Local energies for the quantum Fredrickson–Andersen model on the complete graph of five sites

The bonds ⟨ij⟩ are 1–2, 1–3, 1–4, 1–5, 2–3, 2–4, 2–5, 3–4, 3–5, 4–5. Each site is 0 or 1 (excited, at energy δ), and at least one is excited. A site flips with amplitude −g times its number of excited neighbours. Enclose the lowest eigenvalue E₀ for
  (a) g = 1; δ = 8
  (b) g = 1; δ = 6
  (c) g = 1; δ = 3

Bounds are rounded outwards (lower ones down, upper ones up). Percentages come from the rounded numbers as printed.

(a) No off-diagonal element is positive, so by Perron–Frobenius some ground state is nonnegative and has every symmetry. Up to the site permutations (1 2 3 4 5) and (1 2), the amplitudes (with their weights) are ψ₁ on 10000 (5), ψ₂ on 11000 (10), ψ₃ on 11100 (10), ψ₄ on 11110 (5), ψ₅ on 11111 (1). The weight w counts the configurations that share an amplitude. H is symmetric for the squared norm Σ wψ², and ⟨H⟩ = Σ wψ(Hψ)/Σ wψ². On the amplitudes, H acts as
  (Hψ)₁ = 8ψ₁ − 4ψ₂
  (Hψ)₂ = −2ψ₁ + 16ψ₂ − 6ψ₃
  (Hψ)₃ = −6ψ₂ + 24ψ₃ − 6ψ₄
  (Hψ)₄ = −12ψ₃ + 32ψ₄ − 4ψ₅
  (Hψ)₅ = −20ψ₄ + 40ψ₅
The row sums are 4, 8, 12, 16, 20, so E₀ ≥ 4 (Gershgorin).

For any positive ψ, the lowest level is a weighted average of the entry-by-entry ratios Hψ/ψ, as the overlap of ψ with that nonnegative ground state shows. So the least ratio is a lower bound (Barta), while ⟨H⟩ is an upper bound. ψ = (2, 1, 1, 1, 1) gives Hψ = (12, 6, 12, 16, 20), with ratios 6, 6, 12, 16, 20. The least gives E₀ ≥ 6, and ⟨H⟩ = (120 + 60 + 120 + 80 + 20)/(20 + 10 + 10 + 5 + 1) = 200/23 ≤ 8.6957.

ψ = (18, 6, 3, 2, 2) gives Hψ = (120, 42, 24, 20, 40), with ratios of about 6.67, 7, 8, 10, 20. The least gives E₀ ≥ 20/3 ≥ 6.6666, and ⟨H⟩ = (10800 + 2520 + 720 + 200 + 80)/(1620 + 360 + 90 + 20 + 4) = 7160/1047 ≤ 6.8386.

ψ = (82, 25, 11, 6, 4) gives Hψ = (556, 170, 78, 44, 40), with ratios of about 6.78, 6.8, 7.09, 7.33, 10. The least gives E₀ ≥ 278/41 ≥ 6.7804, and ⟨H⟩ = (227960 + 42500 + 8580 + 1320 + 160)/(33620 + 6250 + 1210 + 180 + 16) ≤ 6.7963.

Hence 6.7804 ≤ E₀ ≤ 6.7963, a gap of 1.3% of the trial energy's depth below the best unsymmetrized configuration (at 8). Numerically (uncertified) E₀ ≈ 6.7955, so the lower bound has 95% of the slack.

(b) Now
  (Hψ)₁ = 6ψ₁ − 4ψ₂
  (Hψ)₂ = −2ψ₁ + 12ψ₂ − 6ψ₃
  (Hψ)₃ = −6ψ₂ + 18ψ₃ − 6ψ₄
  (Hψ)₄ = −12ψ₃ + 24ψ₄ − 4ψ₅
  (Hψ)₅ = −20ψ₄ + 30ψ₅
The row sums are 2, 4, 6, 8, 10, so E₀ ≥ 2.

ψ = (6, 4, 3, 3, 3) gives Hψ = (20, 18, 12, 24, 30), with ratios of about 3.33, 4.5, 4, 8, 10. The least gives E₀ ≥ 10/3 ≥ 3.3333, and ⟨H⟩ = (600 + 720 + 360 + 360 + 90)/(180 + 160 + 90 + 45 + 9) = 1065/242 ≤ 4.4009.

ψ = (12, 6, 4, 3, 3) gives Hψ = (48, 24, 18, 12, 30), with ratios 4, 4, 4.5, 4, 10. The least gives E₀ ≥ 4, and ⟨H⟩ = (2880 + 1440 + 720 + 180 + 90)/(720 + 360 + 160 + 45 + 9) = 2655/647 ≤ 4.1036.

ψ = (83, 40, 25, 18, 14) gives Hψ = (338, 164, 102, 76, 60), with ratios of about 4.07, 4.1, 4.08, 4.22, 4.29. The least gives E₀ ≥ 338/83 ≥ 4.0722, and ⟨H⟩ = (140270 + 65600 + 25500 + 6840 + 840)/(34445 + 16000 + 6250 + 1620 + 196) ≤ 4.0856.

Hence 4.0722 ≤ E₀ ≤ 4.0856, a gap of 0.70% of the trial energy's depth below the best unsymmetrized configuration (at 6). Numerically E₀ ≈ 4.0854, so the lower bound has 99% of the slack.

(c) Now
  (Hψ)₁ = 3ψ₁ − 4ψ₂
  (Hψ)₂ = −2ψ₁ + 6ψ₂ − 6ψ₃
  (Hψ)₃ = −6ψ₂ + 9ψ₃ − 6ψ₄
  (Hψ)₄ = −12ψ₃ + 12ψ₄ − 4ψ₅
  (Hψ)₅ = −20ψ₄ + 15ψ₅
The row sums are −1, −2, −3, −4, −5, so E₀ ≥ −5.

ψ = (2, 3, 4, 5, 6) gives Hψ = (−6, −10, −12, −12, −10), with ratios of about −3, −3.33, −3, −2.4, −1.67. The least gives E₀ ≥ −10/3 ≥ −3.3334, and ⟨H⟩ = (−60 − 300 − 480 − 300 − 60)/(20 + 90 + 160 + 125 + 36) = −1200/431 ≤ −2.7842.

ψ = (3, 4, 5, 6, 7) gives Hψ = (−7, −12, −15, −16, −15), with ratios of about −2.33, −3, −3, −2.67, −2.14. The least gives E₀ ≥ −3, and ⟨H⟩ = (−105 − 480 − 750 − 480 − 105)/(45 + 160 + 250 + 180 + 49) = −160/57 ≤ −2.8070.

ψ = (38, 55, 68, 79, 89) gives Hψ = (−106, −154, −192, −224, −245), with ratios of about −2.79, −2.8, −2.82, −2.84, −2.75. The least gives E₀ ≥ −224/79 ≥ −2.8355, and ⟨H⟩ = (−20140 − 84700 − 130560 − 88480 − 21805)/(7220 + 30250 + 46240 + 31205 + 7921) ≤ −2.8141.

Hence −2.8355 ≤ E₀ ≤ −2.8141, a gap of 0.37% of the trial energy's depth below the best unsymmetrized configuration (at 3). Numerically E₀ ≈ −2.8142, so the lower bound has over 99% of the slack.